Casimir inequalities for the spin-½ Heisenberg comb with two-spin teeth

Each cell n ∈ ℤ has spins aₙ, bₙ and cₙ of length ½ (ħ = 1), and

H = Σₙ [2 aₙ·aₙ₊₁ + aₙ·bₙ − bₙ·cₙ].

Bound the ground-state energy per cell, e, in exact rationals by adding angular momenta.

Bounds and percentage ranges are rounded outwards (lower ends down, upper ends up), but a fraction's decimal after ≈ is rounded to the nearest. The gap and percentages come from the printed bounds.

Averaged over n, let x = ⟨aₙ·aₙ₊₁⟩, y = ⟨aₙ·bₙ⟩ and z = ⟨bₙ·cₙ⟩, so that e = 2x + y − z. A block here is two groups of spins, with one coupling inside each and one between them. The pairs in a group of total length A add up to [A(A + 1) − Σs(s + 1)]/2, and groups of lengths A ≥ B have a scalar product in [−B(A + 1), AB]. A block's lowest level is a linear inequality on the means, and a linear program combines these.

Single bonds give x ≥ −3/4, y ≥ −3/4 and z ≤ 1/4, so e ≥ −3/2 − 3/4 − 1/4 = −5/2 = −2.5.

Blocks of three spins:
- a₂·(a₁ + a₃) ≥ −½×(1 + 1), so x ≥ −1/2 (the last optimum had −3/4).
- a₁·(b₁ + a₂) ≥ −½×(1 + 1), so x + y ≥ −1 (was −3/2).
Then e = x + (x + y) − z ≥ −1/2 − 1 − 1/4 = −7/4 = −1.75. An optimal point is x = −1/2, y = −1/2, z = 1/4.

Blocks of four spins:
- a₂·(a₁ + b₂ + a₃) ≥ −½×(3/2 + 1), so 2x + y ≥ −5/4 (was −3/2).
Then e = (2x + y) − z ≥ −5/4 − 1/4 = −3/2 = −1.5. An optimal point is x = −1/4, y = −3/4, z = 1/4. Such blocks of five or six gain nothing in x, y and z alone.

All two-group blocks of up to six among seven consecutive spins (ordered a₁, b₁, c₁, a₂, …), with 15 unknowns, stay at −3/2.

From above, take products of blocks in which two groups at full length are coupled to their least total spin. The projection theorem gives the moments, and a bond between blocks has their product. Periods of 1, 2 and 3 cells were searched.
- Single spins, repeated every two cells: point a₁, b₂, c₂ up and b₁, c₁, a₂ down. Then x = −1/4, y = −1/4 and z = 1/4, so e ≤ −1.
- Pairs: nothing lower was found.
- Up to five spins, repeated every two cells: couple b₂ + a₃ (spin 1) with a₂ to total spin ½, pointing up, so that, for example, ⟨a₂·b₂⟩ = −1/2, ⟨bᶻ₂⟩ = 1/3 and ⟨aᶻ₂⟩ = −1/6; point c₂ up and b₁, c₁ down. Then x = (−1/18 − 1/2)/2 = −5/18, y = (−1/6 − 1/2)/2 = −1/3 and z = (1/4 + 1/6)/2 = 5/24, so e ≤ −79/72 ≈ −1.0972.

Numerically, locally translation-invariant density matrices on 11 spins certify e ≥ −1.419 (1 s for the best cluster tried), and a matrix-product state of bond dimension 32 certifies e ≤ −1.373 (2 s). The gap between the rational bounds −3/2 and −79/72 is 0.403, about 29% of |e| ≈ 1.373. By the numerical bounds, the rational lower bound's own error is 20 to 32% of that gap.

The matrix-product state has x = −0.385, y = −0.368 and z = 0.236 (uncertified). Its excess over −3/2, which includes its own error, is the sum of each inequality's slack times its multiplier:

inequality | slack | multiplier | product
2x + y ≥ −5/4 | 0.112 | 1 | 0.112
z ≤ 1/4 | 0.014 | 1 | 0.014

These products, from the rounded means, add up to 0.126.